Temple's inequality for a three-term power-law potential in three dimensions

(a) A particle in three dimensions has H = −∇² + V with V = r² − 2r + 6/r² (ħ²/2m = 1). E₀ is its lowest energy. Enclose E₀ from the mean and variance of H in simple states, with a proved bound on the next level.
(b) As in (a), with V = 2r² − 2r + 6/r².

Bounds are rounded outwards (lower ones down, upper ones up), ρ is rounded down, and energy variances are rounded up. Gaps and percentages come from the rounded numbers as printed.

(a) The ground state has no node, so work among radial states. Here ∇²ψ = ψ″ + 2ψ′/r, with weight r².

Let E₁ be the next level in this sector. The isotonic potential V₀ = 9r²/16 + 6/r² has levels eₙ = (3/4)(4n + 7). Since
  V − V₀ + 16/7 = 7r²/16 − 2r + 16/7 = (7/16)(r − 16/7)² ≥ 0
min–max gives E₁ ≥ 33/4 − 16/7 = 167/28.

If E₁ ≥ ρ, then (H − E₀)(H − ρ) ≥ 0, so a state of mean energy η < ρ and variance σ² gives Temple's bounds η − σ²/(ρ − η) ≤ E₀ ≤ η. Take ρ = 47/8.

For ψ = φ = r^(9/2) e^(−3r), (H + 9)ψ = (r² − 2r + 33/r − 75/(4r²))φ. Averaging over the normalized φ², ⟨rⁿ⁺¹⟩/⟨rⁿ⟩ = (n + 12)/6, so ⟨1/r⁴⟩ = 9/55, ⟨1/r³⟩ = 12/55, ⟨1/r²⟩ = 18/55, ⟨1/r⟩ = 6/11, ⟨r⟩ = 2, ⟨r²⟩ = 13/3, ⟨r³⟩ = 91/9 and ⟨r⁴⟩ = 455/18. Then
  (ψ, (H + 9)ψ) = ⟨r² − 2r + 33/r − 75/(4r²)⟩ = 13/3 − 4 + 18 − 135/22 = 805/66
  ‖(H + 9)ψ‖² = ⟨r⁴ − 4r³ + 4r² + 66r − 339/2 + 75/r + 1089/r² − 2475/(2r³) + 5625/(16r⁴)⟩ = 455/18 − 364/9 + 52/3 + 132 − 339/2 + 450/11 + 1782/5 − 270 + 10125/176 = 35881/240
so η = −9 + 805/66 = 211/66 and σ² = 35881/240 − (805/66)² < 0.739. Thus E₀ ≥ 211/66 − 0.739/(47/8 − 211/66) > 2.921.

So 2.921 ≤ E₀ ≤ 3.197, a gap of 17% of the zero-point energy (1.64). Numerically (uncertified) E₀ ≈ 3.1161. On the same scale the lower bound misses it by 12%, and the upper by 4.9%. With the numerical E₁ ≈ 6.371 for ρ, this state would give about 2.9641 (uncertified).

(b) The isotonic potential V₀ = 25r²/16 + 6/r² has levels eₙ = (5/4)(4n + 7). Since
  V − V₀ + 16/7 = 7r²/16 − 2r + 16/7 = (7/16)(r − 16/7)² ≥ 0
min–max gives E₁ ≥ 55/4 − 16/7 = 321/28.

Take ρ = 34/3.

For ψ = φ = r⁵ e^(−4r), (H + 16)ψ = (2r² − 2r + 48/r − 24/r²)φ. Averaging over the normalized φ², ⟨rⁿ⁺¹⟩/⟨rⁿ⟩ = (n + 13)/8, so ⟨1/r⁴⟩ = 512/1485, ⟨1/r³⟩ = 64/165, ⟨1/r²⟩ = 16/33, ⟨1/r⟩ = 2/3, ⟨r⟩ = 13/8, ⟨r²⟩ = 91/32, ⟨r³⟩ = 1365/256 and ⟨r⁴⟩ = 1365/128. Then
  (ψ, (H + 16)ψ) = ⟨2r² − 2r + 48/r − 24/r²⟩ = 91/16 − 13/4 + 32 − 128/11 = 4013/176
  ‖(H + 16)ψ‖² = ⟨4r⁴ − 8r³ + 4r² + 192r − 288 + 96/r + 2304/r² − 2304/r³ + 576/r⁴⟩ = 1365/32 − 1365/32 + 91/8 + 312 − 288 + 64 + 12288/11 − 49152/55 + 32768/165 = 688231/1320
so η = −16 + 4013/176 = 1197/176 and σ² = 688231/1320 − (4013/176)² < 1.5. Thus E₀ ≥ 1197/176 − 1.5/(34/3 − 1197/176) > 6.470.

So 6.470 ≤ E₀ ≤ 6.802, a gap of 13% of the zero-point energy (2.58). Numerically (uncertified) E₀ ≈ 6.7347. On the same scale the lower bound misses it by 10%, and the upper by 2.6%. With the numerical E₁ ≈ 11.75 for ρ, this state would give about 6.4980 (uncertified).